Glauber dynamics of a lattice gas on the star lattice 3.12.12

Every site of the star lattice 3.12.12 (each site has 2 triangle bonds and 1 linking bond) has a particle (●) or none (○). A configuration's weight has a factor 0 per triangle bond with both ends occupied, 2 per linking bond with both ends occupied and 1/4 per particle. At rate 1 each site is redrawn given the rest. Bound the generator's least nonzero decay rate Δ, for all large periodic systems whose sides are multiples of 6 cells.

All bounds and ranges are rounded outwards (lower limits down, upper ones up). The percentage width comes from the printed bounds.

Dobrushin's bound. A one-site difference between two coupled copies heals at rate 1. It spreads to a neighbour no faster than its influence, the total variation by which it changes that neighbour's law. So Δ ≥ 1 − Σ influence. Throughout, outside neighbours are treated as independent, even if shared or adjacent, which only adds cases. A site's law, as one neighbour (the partner) changes, with one row for each value of its odds:
other neighbours | odds ●:○ without the partner | P(●) if the partner is ●, ○ | influence
triangle bond:
triangle ●, linking ● | 0:1 | 0, 0 | 0
triangle ○, linking ● | 1:2 | 0, 1/3 | 1/3
triangle ○, linking ○ | 1:4 | 0, 1/5 | 1/5
linking bond:
triangle ●● | 0:1 | 0, 0 | 0
triangle ○○ | 1:4 | 1/3, 1/5 | 2/15
Here 1 − (2·1/3 + 1·2/15) gives Δ ≥ 1/5.

Pairs. Minus the generator is a sum H of projectors hₓ = 1 − (conditional average over site x), which commute unless adjacent, so H² ≥ H + Σ{h,h′} over bonds. Also {h,h′} ≥ −c(h + h′), with c the two sites' maximal correlation given the rest. The largest distinct values:
bond | their odds without each other | joint weights | c²
triangle | 1:2, 1:2 | [[0,1], [1,2]] | 1²/(1·3·1·3) = 1/9
linking | 1:4, 1:4 | [[1,2], [2,8]] | 4²/(3·10·3·10) = 4/225
So the largest c on each bond equals the largest influence, and this gains nothing on Dobrushin.

The coefficient of h may depend on the other sites, which h leaves alone. An exact check shows {h,h′} + ah + a′h′ ≥ 0 with these a, listed by the site's odds without its partner, for partner ●, ○ (a dash where h vanishes):
linking bond: 1:4 → −0.04, 0.23
triangle bond: 1:2 → –, 0.34; 1:4 → –, 0.21
Over its bonds, a site's a add up to −0.04 + 2·0.34 = 0.64 amid triangle ○○, linking ●; 0.23 + 2·0.21 = 0.65 amid triangle ○○, linking ○. The largest possible sum is 0.65, so Δ ≥ 0.35.

Clusters. A semidefinite program shares the products in H² among the bonds and the connected sets of k sites, so that each set's Σb{h,h′} + Σah is ≥ 0 for every boundary. Then Δ ≥ 1 − Σa, summed over the sets that contain a site.
k | shapes | boundary cases | Δ ≥ (each a constant) | Δ ≥ (each a depends on the neighbours) | unknowns in the latter | seconds
2 | 2 | 7 | 0.199 | 0.374 | 4 | 0.01
3 | 2 | 22 | 0.539 | 0.629 | 16 | 0.03
4 | 3 | 42 | 0.598 | 0.668 | 30 | 0.09
5 | 3 | 78 | 0.628 | 0.671 | 51 | 0.2
Without the positive products of non-neighbours, k = 5 gives 0.636.

Upper bound. Δ ≤ ⟨H²⟩/⟨H⟩ for any test function. Take Σεₓuₓ, with u = 1, 0 on ●, ○ and ε having phases in multiples of π/3 whose differences have mean cosine −1/2 on triangle bonds and 1 on linking bonds (averaging over the pattern's symmetric images gives every such bond that mean). With dₓ = hₓuₓ, the ratio is 1 + 2Σ_bonds Re(ε*ε′)⟨dd′⟩/Σ_sites |ε|²⟨d²⟩. Each average lies between its extremes over all boundary conditions of a surrounding patch:
patch | ⟨d²⟩ | ⟨dd′⟩ triangle | ⟨dd′⟩ linking | Δ ≤
6 sites (0.01 s) | 0.108 to 0.126 | 0.0222 to 0.0278 | −0.0121 to −0.0073 | 0.766
10 sites (0.02 s) | 0.115 to 0.121 | 0.0248 to 0.0264 | −0.0121 to −0.0108 | 0.706
14 sites (0.04 s) | 0.117 to 0.119 | 0.0253 to 0.026 | −0.0118 to −0.011 | 0.695
20 sites (0.5 s) | 0.1175 to 0.1181 | 0.0256 to 0.0259 | −0.0114 to −0.0111 | 0.690
Per cell, the last is 1 + (−6·0.0256 − 6·0.0111)/(6·0.1181). So 0.671 ≤ Δ ≤ 0.690, a width of 2.8% of the upper bound.